Slicing a valley into transverse oscillators

A particle in two dimensions has H = −∇² + V with V = 4x⁴ − 3x³ + (x² + 1)²(y − x/4)² (ħ²/2m = 1). E₀ is its lowest energy. Bound E₀ from below by solving for y at fixed x, and from above by a trial state.

Bounds are rounded outwards (lower ones down, upper ones up). Gaps and percentages come from the rounded numbers as printed.

At fixed x the y oscillator has energy at least x² + 1. So E₀ is at least the lowest level of a particle on the line, for which now V = 4x⁴ − 3x³ + x² + 1. For real W(x), integrating ‖ψ′ + Wψ‖² by parts gives H = A†A + U, with A = d/dx + W and U = V + W′ − W². As A†A ≥ 0, E₀ ≥ inf U, and a number lies under U if the difference can be written with no negative term.

With W = ax, U = 4x⁴ − 3x³ + (1 − a²)x² + a + 1, and inf U is largest near a = 1.20. For W = x,
  W′ = 1 and W² = x²
  U = 4x⁴ − 3x³ + 2
  U − 11/6 = 4x⁴ − 3x³ + 1/6 = 4(x² − 3x/8 − 1/8)² + (7/16)(x − 3/7)² + 1/42 ≥ 0
so E₀ ≥ 11/6 > 1.833.

With W = bx + a, U = 4x⁴ − 3x³ + (1 − b²)x² − 2abx − a² + b + 1, and inf U is largest near a = −0.253 and b = 1.62. For W = 3x/2 − 1/4,
  W′ = 3/2 and W² = 9x²/4 − 3x/4 + 1/16
  U = 4x⁴ − 3x³ − 5x²/4 + 3x/4 + 39/16
  U − 35/16 = 4x⁴ − 3x³ − 5x²/4 + 3x/4 + 1/4 = 4(x² − 3x/8 − 1/4)² + 3x²/16 ≥ 0
so E₀ ≥ 35/16 > 2.187.

Upper bound, in the plane. Under ψ², let x and y − κx/4 be independent Gaussians with variances α and β, and means x₀ and 0. The Gaussian has ⟨H⟩ = 1/(4α) + 1/(4β) + κ²/(64β) + 4x₀⁴ − 3x₀³ + 24x₀²α − 9x₀α + 12α² + β(x₀⁴ + 6x₀²α + 2x₀² + 3α² + 2α + 1) + (1 − κ)²(x₀⁶/16 + 15x₀⁴α/16 + x₀⁴/8 + 45x₀²α²/16 + 3x₀²α/4 + 15α³/16 + x₀²/16 + 3α²/8 + α/16), and α = 1/5, β = 2/5, κ = 3/5 and x₀ = 1/5 give E₀ ≤ 5/4 + 5/8 + 9/640 + 184/625 + 2062/3125 + 6063/781250 < 2.852.

So 2.187 ≤ E₀ ≤ 2.852, a gap of 23% of the zero-point energy (2.91). Numerically (uncertified) E₀ ≈ 2.7797. On the same scale the lower bounds 1.833 and 2.187 miss it by 33% and 20%, and the upper by 2.5%. The problem on the line has its level near 2.7376, so slicing causes 7.1% of the best lower bound's miss.